Two-sided Dirac bounds for a muon bound to a Gaussian Gd nucleus

In the continuum in three dimensions (ħ = c = 1, unit mass), the radial Dirac equations are G′ + κG/r = (1 + E − V)F and F′ − κF/r = (1 − E + V)G, with V = −0.467 erf(0.45r)/r. This models a fixed nucleus with Z = 64, with rounded parameters and no other forces, and mc² is taken as 105.7 MeV. Bound the lowest level above −1 for κ = −3 (3d5/2) and κ = 2 (3d3/2). Errors are relative to the binding energy 1 − E.

Bounds are rounded outwards (lower ones down, upper ones up). Errors come from the printed numbers.

Eliminating F shows that Q = ∫[(G′ + κG/r)²/(1 + E − V) + (1 − E + V)G²] dr vanishes on an eigenfunction. Its denominator is positive for E > −1, as V ≤ 0. Completing the square with any guess y(r) for −F/G gives Q ≥ ∫(1 + y²)(L − E)G² dr, where L = V + (1 − y² + y′ − 2κy/r)/(1 + y²). So E ≥ inf L. Since Q falls as E rises, any G with Q < 0 at a trial energy under 1 puts a level below it (Talman's minimax). Averages are taken in G². From a simple start, and with coefficients from convex optimization, each step adds the term that does best and can be rounded and proved in interval arithmetic, with near ties going to the shorter formula. A few of the others, picked by rank, are compared with it, using unrounded and uncertified optima. The tables give L at a few radii, the lower bound's error, and the time to round and prove it. Errors are measured from the middle of a validated node count's interval.

Take κ = −3 (3d5/2). As V ≥ −0.467/r, E ≥ √(1 − (0.467/3)²) ≥ 0.9878096 (0.023%).
1. With y = 0.078311, y′ + 6y/r = 0.469866/r and L ≥ 0.9878095, tightest at r = ∞.
A node count gives 0.987812422 < E < 0.987812423.
step | L(7) | L(14) | L(21) | L(31) | L(50) | error | time
1 | 0.9878104 | 0.9878097 | 0.9878096 | 0.9878096 | 0.9878096 | 0.024% | 10 ms
G = r³ e^(−0.16r) has ⟨V⟩ ≈ −0.024903716 and ⟨0.16²/(1.9878158 − V)⟩ ≈ 0.012719492, whose sum is below −0.0121842, so E ≤ 0.9878158 (0.028%). G = r^2.98 e^(−0.156r) has ⟨V⟩ ≈ −0.0244442395 and ⟨(0.02/r + 0.156)²/(1.9878126 − V)⟩ ≈ 0.0122568349, whose sum is below −0.0121874, so E ≤ 0.9878126 (0.0015%). The Schrödinger equation gives about 0.9878864, rest mass included, which these bounds exclude even without the node count.

Take κ = 2 (3d3/2).
1. With y = −2.247/r + 0.07, y′ − 4y/r = 11.235/r² − 0.28/r and L ≥ 0.98711, tightest at r ≈ 19.
2. Adding r/(1 + r) removes 99% of the error. That gain would be 99% as large with 1/(2 + r). With y = −1.7/r − 0.7301 + 0.8089r/(1 + r), y′ − 4y/r = 8.5/r² + 2.9204/r − 0.8089(3 + 4r)/(1 + r)² and L ≥ 0.9876555, tightest at r ≈ 17.
3. Adding r/(25 + r²) removes 49% of the error. That gain would be 98% as large with r e^(−0.5r). With y = −1.78/r − 0.616 + 0.69477r/(1 + r) − 0.02985r/(25 + r²), y′ − 4y/r = 8.9/r² + 2.464/r − 0.69477(3 + 4r)/(1 + r)² + 0.14925(15 + r²)/(25 + r²)² and L ≥ 0.9876592, tightest at r ≈ 12 and 31.
A node count gives 0.987663071 < E < 0.987663072.
step | L(7) | L(13) | L(21) | L(30) | L(50) | error | time
1 | 0.99282 | 0.98761 | 0.98715 | 0.98754 | 0.98830 | 4.5% | 70 ms
2 | 0.9876895 | 0.9876585 | 0.9876569 | 0.9876606 | 0.9876634 | 0.061% | 0.2 s
3 | 0.9876633 | 0.9876594 | 0.9876596 | 0.9876592 | 0.9876598 | 0.031% | 0.3 s
G = r³ e^(−0.16r) has ⟨V⟩ ≈ −0.024903716 and ⟨(5/r − 0.16)²/(1.9876651 − V)⟩ ≈ 0.012568737, whose sum is below −0.0123349, so E ≤ 0.9876651 (0.016%). G = r^2.93 e^(−0.157r) has ⟨V⟩ ≈ −0.0250200884 and ⟨(4.93/r − 0.157)²/(1.9876633 − V)⟩ ≈ 0.0126833656, whose sum is below −0.0123367, so E ≤ 0.9876633 (0.0019%).

Without the node counts, the best bounds above put E(2) − E(−3) between −0.01622 and −0.01546 MeV, which fixes the sign of this spin–orbit splitting.